The monomer–dimer gas on the body-centred cubic lattice with second neighbours

The infinite body-centred cubic lattice with second neighbours has a site at each integer (r₁,r₂,r₃). Sites that differ by (1,0,0), (0,1,0), (0,0,1) or (1,1,1) share a bond of type 1, and those that differ by (1,1,0), (1,0,1) or (0,1,1) share a bond of type 2. Dimers cover bonds, no two sharing a site, with activity 3z on type 1 and z on type 2, where z = 1/4. Bound the pressure p = lim (ln Z)/N per site.

Bounds are rounded outwards (lower ones down, upper ones up), and the gaps between them come from the printed numbers.

By Heilmann–Lieb the matching polynomial's roots are real, with squares x ≤ 4×29 = 116, as a path continues along bonds of total weight at most 29. So p is the mean of g(x) = ½ ln(1 + (1/4)x), whose derivatives alternate in sign. By Godsil, ⟨xᵏ⟩ counts closed walks of length 2k on the tree of self-avoiding paths, each outward step weighted by its activity over z.

From any site, the paths of 1, 2, … steps weigh 30, 822, 21894, 572550, and the closed walks of 2, 4, … steps 30, 30² + 8×3×27 + 6×29 = 1722, 30³ + 2×30×822 + 8×3×27² + 6×29² + 21894 = 120756, then 9347346 and 767392740.
With twelve rings of 3 bonds per cell, of total weight 108, the mean first departs from that on the tree of all non-reversing paths at k = 3: 121404 − 6×108 = 120756.

For k = 0, 1, …, the moments mₖ = ⟨xᵏ⟩ begin 1, 30, 1722, 120756, 9347346, 767392740, 65505601860, 5748717491400. The means of (116 − x)xᵏ begin 86, 1758, 78996, 4660350, 316899396, 23511955980.

A Gauss, Radau or Lobatto rule replaces the spectrum by a few weighted nodes with the same moments up to order K, fixing none, one or both ends of x's range as nodes. The others are the roots of a polynomial that is orthogonal under the weight which vanishes at those ends. The rule integrates a Hermite interpolant of g, whose remainder has one sign, so rules with a node at 0 give lower bounds and the others upper bounds.
K = 1: Lobatto gives (43/58) g(0) + (15/58) g(116), so p ≥ 0.439.
   Gauss gives g(30), so p ≤ 1.071.
K = 2: Radau gives (137/287) g(0) + (150/287) g(287/5), so p ≥ 0.713.
   Radau gives 0.9000 g(879/43) + (411/4109) g(116) ≈ 0.8145 + 0.1701, so p ≤ 0.985.
K = 3: Lobatto gives 0.4041 g(0) + 0.5505 g(44.94) + 0.04536 g(116) ≈ 0 + 0.689 + 0.077, so p ≥ 0.766.
   Gauss, from the roots of 137x² − 11516x + 109566, gives 0.6934 g(10.94) + 0.3066 g(73.12) ≈ 0.457 + 0.454, so p ≤ 0.911.
K = 4: Radau, from the roots of 18261x² − 2013293x + 42058841, gives 0.3116 g(0) + 0.4907 g(28.00) + 0.19767 g(82.248) ≈ 0 + 0.5102 + 0.3035, so p ≥ 0.813.
   Radau, from the roots of 308591x² − 21826261x + 162710607, gives 0.62175 g(8.4688) + 0.3562 g(62.26) + 0.02205 g(116) ≈ 0.3534 + 0.5000 + 0.0375, so p ≤ 0.891.

Gaps are relative to the last row's midpoint, p ≈ 0.851.
K | p ≥ | p ≤ | gap/p
5 | 0.826 | 0.871 | 5.3%
6 | 0.838 | 0.865 | 3.2%
7 | 0.842 | 0.859 | 2.0%
These rules and 7 exact moments took 2 s. The Mayer series begins 15/4 − 861/32 + 10063/32 − 4673673/1024 ≈ −4273, with growing terms. Over a range of z, K = 7 gives:
z | p ≥ | p ≤
1/16 | 0.43175 | 0.43243
1/8 | 0.6213 | 0.6255
1/4 | 0.842 | 0.859
1/2 | 1.085 | 1.127
1 | 1.342 | 1.424
5/2 | 1.693 | 1.848

The covered share of the sites is ρ = ⟨zx/(1 + zx)⟩. Its derivatives in x alternate too, and the rules without the top node are Padé approximants. These are the first few.
ρ ≤ 30z/(1 + 30z) ≤ 0.8824
ρ ≥ 150z/(5 + 287z) ≥ 0.4885
ρ ≤ (4110z + 109566z²)/(137 + 11516z + 109566z²) ≤ 0.7985
ρ ≥ (547830z + 28953348z²)/(18261 + 2013293z + 42058841z²) ≥ 0.6178
K = 7 gives 0.674 ≤ ρ ≤ 0.725. The Bethe approximation, which ignores rings, gives p ≈ 0.8522, and that is not excluded by the bounds.